The Neumann gap of a polyomino of 26 squares

· · · · · · · A · ·
· · · · · B C D E ·
· · · · · F G H I J
· · · · K L M N · ·
O P Q R S T U V · ·
· · · W X Y Z · · ·

With ∂ψ/∂n = 0 on the boundary of these 26 unit squares, the continuum −∇² has λ₁ = 0. Bound λ₂. Refine the bounds with high-order elements.

Bounds are rounded outwards (lower ones down, upper ones up). Widths come from the printed bounds.

Let m be the mean of ψ on a square. Over adjacent pairs, Σ(m − m′)² ≤ ∫|∇ψ|², and the variance within the squares is at most ∫|∇ψ|²/π². Adding the variances between and within them gives 1/λ₂ ≤ 1/a + 1/π², where a is the gap of the squares' graph Laplacian.

Dropping CG, DH, EI, GM, HN, ST, TU, UV, WX, XY and YZ leaves a tree. Join every pair of squares by its path. By Cauchy–Schwarz, 26/a is at most the largest total length of the paths through one link.

link | smaller side | sizes | each side's summed distances to it | total length
FL | ABCDEFGHIJ | 10, 16 | 24, 42 | 10×16 + 16×24 + 10×42 = 964
KL | KOPQRSWX | 8, 18 | 20, 48 | 8×18 + 18×20 + 8×48 = 888
KS | OPQRSWX | 7, 19 | 13, 66 | 7×19 + 19×13 + 7×66 = 842
RS | OPQRW | 5, 21 | 7, 86 | 5×21 + 21×7 + 5×86 = 682
BF | ABCDE | 5, 21 | 9, 68 | 5×21 + 21×9 + 5×68 = 634
LM | MNUVZ | 5, 21 | 6, 65 | 5×21 + 21×6 + 5×65 = 556
BC | ACDE | 4, 22 | 5, 89 | 4×22 + 22×5 + 4×89 = 554
FG | GHIJ | 4, 22 | 6, 72 | 4×22 + 22×6 + 4×72 = 508
QR | OPQ | 3, 23 | 3, 108 | 3×23 + 23×3 + 3×108 = 462
CD | ADE | 3, 23 | 2, 111 | 3×23 + 23×2 + 3×111 = 448
GH | HIJ | 3, 23 | 3, 94 | 3×23 + 23×3 + 3×94 = 420
PQ | OP | 2, 24 | 1, 131 | 2×24 + 24×1 + 2×131 = 334
HI | IJ | 2, 24 | 1, 117 | 2×24 + 24×1 + 2×117 = 306
MN | NV | 2, 24 | 1, 89 | 2×24 + 24×1 + 2×89 = 250
MU | UZ | 2, 24 | 1, 89 | 2×24 + 24×1 + 2×89 = 250
LT | TY | 2, 24 | 1, 73 | 2×24 + 24×1 + 2×73 = 218
OP | O | 1, 25 | 0, 155 | 25 + 155 = 180
IJ | J | 1, 25 | 0, 141 | 25 + 141 = 166
AD | A | 1, 25 | 0, 135 | 25 + 135 = 160
DE | E | 1, 25 | 0, 135 | 25 + 135 = 160
NV | V | 1, 25 | 0, 113 | 25 + 113 = 138
RW | W | 1, 25 | 0, 113 | 25 + 113 = 138
UZ | Z | 1, 25 | 0, 113 | 25 + 113 = 138
SX | X | 1, 25 | 0, 97 | 25 + 97 = 122
TY | Y | 1, 25 | 0, 97 | 25 + 97 = 122

So a ≥ 13/482 and λ₂ ≥ 0.0268. The full Laplacian has the diagonal (1, 2, 3, 4, 2, 3, 4, 4, 3, 1, 2, 4, 4, 3, 1, 2, 2, 3, 4, 4, 4, 2, 2, 3, 3, 2). With 0.103 taken off it, the pivots are 0.897, 1.90, 2.37, 2.36, 1.47, 2.23, 2.65, 2.71, 1.52, 0.237, 1.90, 2.62, 2.39, 0.463, 0.897, 0.782, 0.619, 1.28, 2.25, 1.45, −2.71, 10.6, 0.877, 0.561, 0.453, 1.23. Only U's is negative, so a > 0.103 and λ₂ ≥ 0.101. From above, try a bilinear ψ with these corner values:

  ·   ·   ·   ·   ·   ·   ·  −9  −9   ·   ·
  ·   ·   ·   ·   ·  −6  −6  −8  −9  −9   ·
  ·   ·   ·   ·   ·  −5  −5  −7  −8  −9 −10
  ·   ·   ·   ·   2  −1  −3  −5  −7  −9 −10
 22  21  17  12   5   1  −1  −3  −4   ·   ·
 22  21  17  10   6   3   0  −1  −3   ·   ·
  ·   ·   ·   8   7   4   1   0   ·   ·   ·

Summed from A to Z, ∫|∇ψ|² = (4 + 6 + 30 + 12 + 4 + 64 + 48 + 28 + 16 + 6 + 112 + 48 + 48 + 52 + 6 + 96 + 226 + 192 + 88 + 52 + 28 + 28 + 48 + 60 + 60 + 12)/6 = 229, ∫ψ² = (2758 + 1092 + 1536 + 2310 + 2758 + 472 + 924 + 1654 + 2458 + 3252 + 166 + 60 + 348 + 838 + 16644 + 13044 + 7168 + 2544 + 550 + 46 + 70 + 286 + 2184 + 930 + 174 + 6)/36 = 5356/3 and ∫ψ = 1/2. Without its mean, ψ gives λ₂ ≤ 0.129. On triangles of diameter h, Crouzeix–Raviart elements with Liu's correction, and conforming linear ones, give these lower and upper bounds:

h | edges | lower | upper | width/upper | time
1 | 172 | 0.109 | 0.126 | 13% | 10 ms
1/2 | 656 | 0.1137 | 0.1202 | 5.4% | 20 ms
1/4 | 2560 | 0.1155 | 0.1181 | 2.2% | 40 ms
1/8 | 10112 | 0.11631 | 0.11730 | 0.84% | 0.4 s (also bounding λ₃ to λ₆)

The finest mesh also proves λ₃ ≥ ρ = 0.291. For a normalized trial state u of energy Λ < ρ and a field σ with div σ = −Λu and σ·n = 0 on the walls, let η² = ∫|σ − ∇u|². Lehmann–Goerisch gives 1/λ₂ ≤ 1/Λ + ρη²/(Λ²(ρ − Λ)).

degree | triangles | η² | lower | upper Λ | width/upper | time
2 | 104 | 0.0019 | 0.1150 | 0.1182 | 2.7% | 20 ms
3 | 296, graded | 2.54×10⁻⁵ | 0.116771 | 0.116814 | 0.037% | 30 ms
4 | 488, graded | 7.0×10⁻⁷ | 0.1167949 | 0.1167961 | 0.0010% | 80 ms